Slowest relaxation of collisions that conserve two charges

N particles react by
A + C ⇌ 2B, k = 1 forward, 3 back
A + E ⇌ B + D, k = 4 forward, 6 back
A + F ⇌ B + E, k = 1 forward, 6 back
A + F ⇌ C + D, k = 2 forward, 6 back
B + E ⇌ C + D, k = 4 forward, 2 back
B + F ⇌ C + E, k = 2 forward, 4 back
D + F ⇌ 2E, k = 1 forward, 4 back
at rates k·nn′/N, or k·n(n − 1)/N for like reactants. Bound the master equation's least nonzero decay rate Δ, over all compositions, as N → ∞.

All bounds are rounded outwards (lower ones down, upper ones up).

Write dp/dt = −Hp/N. Detailed balance holds at A:B:C:D:E:F = 3:1:1:2:1:2, so H is similar to a sum of positive terms hᵢⱼ, one for each pair of particles. It conserves n(B) + 2n(C) − 2n(D) − n(E) and n(B) + 2n(C) − n(D) + n(F). Two particles: H = [[1,−6], [−1,6]] on AC,BB; H = [[4,−6], [−4,6]] on AE,BD; H = [[3,−6,−6], [−1,10,−2], [−2,−4,8]] on AF,BE,CD; H = [[2,−4], [−2,4]] on BF,CE; H = [[1,−8], [−1,8]] on DF,EE; and H = 0 on any other pair. So a pair term has norm 12.

Upper bounds. The fractions obey a′ = −ac − 4ae − 3af + 3b² + 6bd + 6be + 6cd, b′ = 2ac + 4ae + af − 6b² − 6bd − 10be − 2bf + 2cd + 4ce, c′ = −ac + 2af + 3b² + 4be + 2bf − 8cd − 4ce, d′ = 4ae + 2af − 6bd + 4be − 8cd − df + 4e², e′ = −4ae + af + 6bd − 10be + 2bf + 2cd − 4ce + 2df − 8e², f′ = −3af + 6be − 2bf + 6cd + 4ce − df + 4e². Near an equilibrium, linear observables are eigenfunctions up to an error of order 1/√N, so each nonzero eigenvalue x of the linearized dynamics is at least Δ. Among the species present, its matrix is minus the Jacobian. For absent species it is instead minus the rate matrix of one such particle in that background, which counts as lost when a reaction leaves two of them. A search for equilibria with low x gave these examples. By composition A:B:C:D:E:F,
1:0:0:0:0:0 has [[0,0,0,0,0,0], [0,0,0,0,0,0], [0,0,1,0,0,0], [0,0,0,0,0,0], [0,0,0,0,4,0], [0,0,0,0,0,3]], x³(x − 1)(x − 3)(x − 4) = 0, so Δ ≤ 1.
0:0:1:0:0:0 has [[1,0,0,0,0,0], [0,0,0,0,0,0], [0,0,0,0,0,0], [0,0,0,8,0,0], [0,0,0,0,4,0], [0,0,0,0,0,0]], x³(x − 1)(x − 4)(x − 8) = 0, so Δ ≤ 1.
0:0:0:1:0:0 has [[0,0,0,0,0,0], [0,6,0,0,0,0], [0,0,8,0,0,0], [0,0,0,0,0,0], [0,0,0,0,0,0], [0,0,0,0,0,1]], x³(x − 1)(x − 6)(x − 8) = 0, so Δ ≤ 1.
0:0:0:0:0:1 has [[3,0,0,0,0,0], [0,2,0,0,0,0], [0,0,0,0,0,0], [0,0,0,1,0,0], [0,0,0,0,0,0], [0,0,0,0,0,0]], x³(x − 1)(x − 2)(x − 3) = 0, so Δ ≤ 1.
1:0:0:4:0:0 has [[0,0,0,0,0,0], [0,24,0,0,−4,0], [0,0,33,0,0,−2], [0,0,0,0,0,0], [0,−24,0,0,4,0], [0,0,−24,0,0,7]]/5, x³(5x − 28)(25x² − 200x + 183) = 0, so Δ ≤ (20 − √217)/5 ≤ 1.054.
0:0:1:0:0:12 has [[37,0,0,−6,0,0], [0,24,0,0,−4,0], [0,0,0,0,0,0], [−24,0,0,20,0,0], [0,−24,0,0,4,0], [0,0,0,0,0,0]]/13, x³(13x − 28)(169x² − 741x + 596) = 0, so Δ ≤ (57 − √865)/26 ≤ 1.062.

Lower bounds. H² sums products of pair terms that coincide (≥ 0), share one particle (T) or are disjoint (R ≥ 0). If T + tR ≥ κH for n particles and some fixed t, averaging over the n-subsets of N particles gives T + tR(n − 3)/(N − 3) ≥ κH(N − 2)/(n − 2). For large N the left side is at most H², so Δ ≥ κ/(n − 2). For n = 3, κ is the least generalized eigenvalue away from the zero mode. On the worst classes of connected states on which H acts, leaving out repeated spectra:
AAC,ABB: H = [[2,−6], [−2,6]], T = [[2,−6], [−2,6]], κ = 1
AAE,ABD: H = [[8,−6], [−8,6]], T = [[32,−24], [−32,24]], κ = 4
AAF,ABE,ACD,BBD: H = [[6,−6,−6,0], [−2,14,−2,−12], [−4,−4,9,−6], [0,−4,−1,18]], T = [[18,−42,−24,108], [−14,110,8,−252], [−16,16,28,−72], [12,−84,−12,216]], 7κ³ − 123κ² + 366κ − 216 = 0, κ = 0.7909
ABC,BBB: H = [[1,−18], [−1,18]], T = [[12,−216], [−12,216]], κ = 12
ABF,ACE,BBE,BCD: H = [[5,−4,−12,−6], [−2,9,−6,−6], [−1,−1,26,−2], [−2,−4,−8,14]], T = [[18,4,−192,−12], [2,48,−96,−54], [−16,−16,440,−38], [−4,−36,−152,104]], 97κ³ − 2570κ² + 17276κ − 26728 = 0, κ = 2.217
ACF,BBF,BCE,CCD: H = [[4,−6,−6,−12], [−1,10,−4,0], [−1,−4,14,−4], [−2,0,−4,16]], T = [[18,−18,18,−108], [−3,56,−66,28], [3,−66,96,−48], [−18,28,−48,128]], 19κ³ − 328κ² + 1479κ − 1080 = 0, κ = 0.9008
ADE,BDD: H = [[4,−12], [−4,12]], T = [[24,−72], [−24,72]], κ = 6
ADF,AEE,BDE,CDD: H = [[4,−8,−6,−12], [−1,16,−6,0], [−1,−8,16,−4], [−2,0,−4,16]], T = [[18,−40,30,−108], [−5,160,−126,36], [5,−168,152,−56], [−18,48,−56,128]], 4κ³ − 87κ² + 472κ − 412 = 0, κ = 1.076
AEF,BDF,BEE,CDE: H = [[7,−6,−12,−6], [−4,9,−8,−4], [−1,−1,28,−2], [−2,−2,−8,12]], T = [[30,−12,−216,−12], [−8,40,−144,−20], [−18,−18,520,−40], [−4,−10,−160,72]], 26κ³ − 710κ² + 4685κ − 8706 = 0, κ = 3.352
AFF,BEF,CDF,CEE: H = [[6,−6,−6,0], [−2,12,−2,−8], [−4,−4,9,−8], [0,−2,−1,16]], T = [[18,−30,−24,96], [−10,54,8,−160], [−16,16,28,−96], [8,−40,−12,160]], κ³ − 15κ² + 44κ − 32 = 0, κ = 1.129
BFF,CEF: H = [[4,−4], [−4,4]], T = [[8,−8], [−8,8]], κ = 2
So Δ ≥ 0.790.
For n = 4, t = 1, κ is the least generalized eigenvalue away from the zero mode. On the worst classes of connected states on which H acts, leaving out repeated spectra:
AAAC,AABB: H = [[3,−6], [−3,6]], T + R = [[6,−12], [−6,12]], κ = 2
AAAF,AABE,AACD,ABBD: H = [[9,−6,−6,0], [−3,18,−2,−12], [−6,−4,10,−6], [0,−8,−2,18]], T + R = [[54,−84,−48,108], [−42,252,16,−300], [−48,32,58,−78], [36,−200,−26,270]], 2κ³ − 52κ² + 293κ − 366 = 0, κ = 1.7638
ACCF,BBCF,BCCE,CCCD: H = [[5,−6,−6,−18], [−2,10,−8,0], [−1,−4,18,−6], [−2,0,−4,24]], T + R = [[38,−24,36,−324], [−8,78,−164,84], [6,−82,224,−144], [−36,28,−96,384]], 23κ³ − 709κ² + 5842κ − 8768 = 0, κ = 1.9207
ACFF,BBFF,BCEF,CCDF,CCEE: H = [[7,−6,−6,−12,0], [−1,14,−4,0,0], [−2,−8,16,−4,−16], [−4,0,−4,17,−8], [0,0,−2,−1,24]], T + R = [[54,−36,−12,−156,192], [−6,144,−90,28,64], [−4,−180,198,−32,−512], [−52,56,−32,184,−192], [8,16,−64,−24,448]], 323κ⁴ − 14359κ³ + 209618κ² − 1122648κ + 1538112 = 0, κ = 2.0491
So Δ ≥ 0.881.

Lower bounds on Δ as n grows. Knabe's version uses only the n-particle gap ε and the pair term's norm, and the other columns are κ/(n − 2):
n | largest matrix | gap ε of H ≥ | Knabe (ε − 12)/(n − 2) | t = 0 | t = 1 | t = 100 | seconds
3 | 4 | 8 | none | 0.790 | 0.790 | 0.790 | 0.1
4 | 8 | 9 | none | 0.881 | 0.881 | 0.881 | 0.2
5 | 10 | 10 | none | 0.931 | 0.931 | 0.931 | 0.4
7 | 20 | 12 | none | 0.981 | 0.981 | 0.981 | 0.7
10 | 47 | 15 | 3/8 | 1 | 1 | 1 | 3

So Δ = 1 exactly. A worst state (uncertified) at n = 10, t = 100 has mean composition 86:8:6:≈0:≈0:≈0%, against 100:0:0:0:0:0% for the nearest tied best equilibrium above.